A particle in a convex heptagon

The vertices are A(1, 0), B(5, 0), C(8, 1), D(9, 3), E(2, 7), F(0, 4) and G(0, 3). Bound the lowest eigenvalue λ of the continuum −∇² with hard walls.

Bounds are rounded outwards (lower ones down, upper ones up), and mean energies are rounded up. Gaps and errors come from the printed bounds.

Each side has a linear function d that vanishes on it, and a point's distance from it is d/|∇d|.

side | function | length | value at (3, 3) | length/distance
AB | d₁ = y | 4 | 3 | 4/3
BC | d₂ = 3y + 5 − x | √10 | 11 | 10/11
CD | d₃ = y + 15 − 2x | √5 | 12 | 5/12
DE | d₄ = 57 − 4x − 7y | √65 | 24 | 65/24
EF | d₅ = 3x + 8 − 2y | √13 | 11 | 13/11
FG | d₆ = x | 1 | 3 | 1/3
GA | d₇ = 3x + y − 3 | √10 | 9 | 10/9

The area is S = 41, the perimeter P = 25.2284, and the last column adds up to Q = 7.9937. As 17d₁ + 3d₄ + 4d₇ = 159, the inradius is R ≤ 159/(17 + 3√65 + 4√10) ≤ 2.954. With j = 2.4048255… the first zero of J₀, the classical inequalities for convex regions give:

name | inequality | bound
Hersch | λ ≥ (π/2R)² | 0.2827
Makai | λ ≥ (πP/4S)² | 0.2335
Faber–Krahn | λ ≥ πj²/S | 0.4431
Pólya–Szegő | λ ≤ j²Q/2S | 0.5638
Pólya | λ ≤ (πP/2S)² | 0.9343

Next, |∇ψ|² = (1/13)(2∂xψ + 3∂yψ)² + (1/13)(3∂xψ − 2∂yψ)². The longest chords in these directions are (53/29)×(2, 3) (between A and (135/29, 159/29)) and (30/13)×(3, −2) (between C and (14/13, 73/13)). On a chord t×v, the squared derivative along v costs at least π²/t², so λ ≥ π²(841/36517 + 13/900) ≥ 0.3698.

Barta's bound is the infimum of −∇²φ/φ for a positive φ. With φ = d₁^0.9 d₂^0.1 d₃^0.8 d₄^0.9 d₅^0.8 d₆^0.1 d₇^0.4 that ratio is

0.09/d₁² + 0.9/d₂² + 0.8/d₃² + 5.85/d₄² + 2.08/d₅² + 0.09/d₆² + 2.4/d₇² − 0.54/(d₁d₂) − 1.44/(d₁d₃) + 11.34/(d₁d₄) + 2.88/(d₁d₅) − 0.72/(d₁d₇) − 0.8/(d₂d₃) + 3.06/(d₂d₄) + 1.44/(d₂d₅) + 0.02/(d₂d₆) − 1.44/(d₃d₄) + 10.24/(d₃d₅) + 0.32/(d₃d₆) + 3.2/(d₃d₇) − 2.88/(d₄d₅) + 0.72/(d₄d₆) + 13.68/(d₄d₇) − 0.48/(d₅d₆) − 4.48/(d₅d₇) − 0.24/(d₆d₇).

Exact Bernstein coefficients on 14 triangles show it to be at least 0.365. At (3.6, 2.5), where d = (2.5, 8.9, 10.3, 25.1, 13.8, 3.6, 10.3), it is 0.3666. This bound is below Faber–Krahn's.

Crouzeix–Raviart elements prove λ₂ ≥ 1.03, so Temple's bound is mean − variance/(1.03 − mean). The trial states are d₁d₂d₃d₄d₅d₆d₇ times a polynomial. The mean energy and variance below belong to the polynomial that is best for Temple, and Rayleigh's upper bound has its own.

degree | terms | mean | variance | Temple | Rayleigh | gap/Rayleigh | time
0 | 1 | 0.7836 | 0.664 | no bound | 0.7836 | – | 10 ms
1 | 3 | 0.5972 | 0.1513 | 0.2476 | 0.5793 | 57% | 10 ms
2 | 6 | 0.5757 | 0.141 | 0.2653 | 0.5420 | 51% | 20 ms
4 | 15 | 0.5675 | 0.12804 | 0.2906 | 0.5169 | 44% | 20 ms
6 | 28 | 0.5547 | 0.1102 | 0.3228 | 0.5091 | 37% | 40 ms
8 | 45 | 0.5433 | 0.0940 | 0.3501 | 0.5063 | 31% | 80 ms

Lehmann–Goerisch with 1021 quintic finite-element functions gives 0.5036636 ≤ λ ≤ 0.5036639. Measured from the latter, Temple's error at degree 8 is about 58 times Rayleigh's. At G, with 161.6°, ψ grows as r^1.11, but these polynomials as r².